An exciton in a spherical nanocrystal with an ionized donor

An electron (1) and a hole (2) have the mass ratio m₂/m₁ = 9. In excitonic units, without image forces, H = −0.45∇₁² − 0.05∇₂² − 1/r₁ + 1/r₂ − 1/r₁₂, in the continuum ball r < 0.5, with ψ = 0 at its wall. Enclose E, the lowest L = 0 level.

Bounds are rounded outwards (lower ones, floors and orbital energies down, and upper ones and Ritz values up). Gaps and differences come from the printed numbers.

With T₁ and T₂ the kinetic terms, 0.2T₁ + 0.01T₂ − 1/r₁₂ is hydrogen-like with 1/μ = 0.181, so it's at least −μ/2 ≥ −2.77. The rest, with 0.8T₁ and 0.99T₂, has independent particles. Their orbitals, bounded by local energies and named as in hydrogen, put floors under the first levels. The last column is an estimate from above, from the largest basis below.
level | orbitals | their energies | floor | Ritz value
1 | 1s 1s | 9.17, 6.13 | 12.53 | 15.48
2 | 1s 2s | 9.17, 13.48 | 19.88 | 22.63
3 | 2p 2p | 25.34, 7.52 | 30.09 | 33.39
4 | 1s 3s | 9.17, 24.21 | 30.61 | 36.42
5 | 2p 3p | 25.34, 16.36 | 38.93 | 45.28
Given a floor ρ under level 2, Temple's inequality is E ≥ ⟨H⟩ − variance/(ρ − ⟨H⟩) for ⟨H⟩ < ρ. Lehmann's method optimizes it, and can use any later floor that exceeds the previous level's Ritz value, as at levels 2, 3 and 5.

Let x₁, x₂ and x₁₂ be the distances in units of the radius. Trial functions are (1 − x₁)(1 − x₂) times a polynomial Q in them.
Q = 1 has, in the unit ball, ⟨−½∇₁²⟩ = 5, ⟨−½∇₂²⟩ = 5, ⟨1/x₁⟩ = 5/2, ⟨1/x₂⟩ = 5/2 and ⟨1/x₁₂⟩ = 25/14. In H these count 3.6, 0.4, −2, 2 and −2 times. So ⟨H⟩ ≈ 18.000 + 2.000 − 5.000 + 5.000 − 3.571, and E ≤ 16.43. With variance 70.59, Temple subtracts 70.59/3.451: E ≥ −4.1, which is weaker than level 1's floor.
Q = 2 + 4x₂ − x₁₂ has ⟨−½∇₁²⟩ = 5269/1048, ⟨−½∇₂²⟩ = 29227/5240, ⟨1/x₁⟩ = 2701/1048, ⟨1/x₂⟩ = 10697/5240 and ⟨1/x₁₂⟩ = 27997/15720. So ⟨H⟩ ≈ 18.100 + 2.231 − 5.155 + 4.083 − 3.562, and E ≤ 15.70. With variance 27.24, Temple subtracts 27.24/4.183: E ≥ 9.18, which is weaker than level 1's floor.
Q = 2 + 7x₁ + 36x₂ − 5x₁₂ − 6x₁² − 4x₁x₂ − 19x₂² − x₁x₁₂ − 2x₂x₁₂ + 2x₁₂² has ⟨−½∇₁²⟩ ≈ 5.03009, ⟨−½∇₂²⟩ ≈ 5.52899, ⟨1/x₁⟩ ≈ 2.60656, ⟨1/x₂⟩ ≈ 2.01752 and ⟨1/x₁₂⟩ ≈ 1.82515. So ⟨H⟩ ≈ 18.108 + 2.212 − 5.213 + 4.035 − 3.650, and E ≤ 15.50. With variance 3.164, Temple subtracts 3.164/4.388: E ≥ 14.77.

All Q up to a given degree, with gaps relative to ⟨1/r₁₂⟩ ≈ 3.64:
degree | functions | level whose floor is used | Lehmann lower | Ritz upper | relative gap | seconds, given the integrals
0 | 1 | 2 | −4 | 16.43 | 5.6 | 0.007
1 | 4 | 2 | 11.1 | 15.67 | 1.3 | 0.01
2 | 10 | 2 | 15.17 | 15.489 | 0.088 | 0.01
3 | 20 | 3 | 15.463 | 15.4746 | 0.0032 | 0.02
4 | 35 | 5 | 15.4718 | 15.47287 | 2.9e-4 | 0.02
5 | 56 | 5 | 15.47264 | 15.472765 | 3.4e-5 | 0.02
7 | 120 | 5 | 15.4727453 | 15.4727539 | 2.4e-6 | 0.03
9 | 220 | 5 | 15.4727521 | 15.4727537 | 4.4e-7 | 0.07
The first of these printed bounds to beat the floor 12.53 is at degree 2.

At degree 5, keeping only some powers of x₁₂, with the best Ritz value standing for E:
powers | functions | Lehmann | Ritz | E − Lehmann | Ritz − E
0 only | 21 | 15.22 | 15.59 | 0.25 | 0.12
0, 2, 4 | 34 | 15.32 | 15.488 | 0.15 | 0.015
0, 1 | 36 | 15.442 | 15.4780 | 0.031 | 0.0052

The best function's kinetic energies are 18.05 and 2.220, and the central charge contributes −5.177 and 4.012 (uncertified). As the radius varies:
radius | lower | upper
0.3 | 48.1076 | 48.1077
0.4 | 25.6484 | 25.6485
0.5 | 15.4727 | 15.4728
0.6 | 10.0660 | 10.0661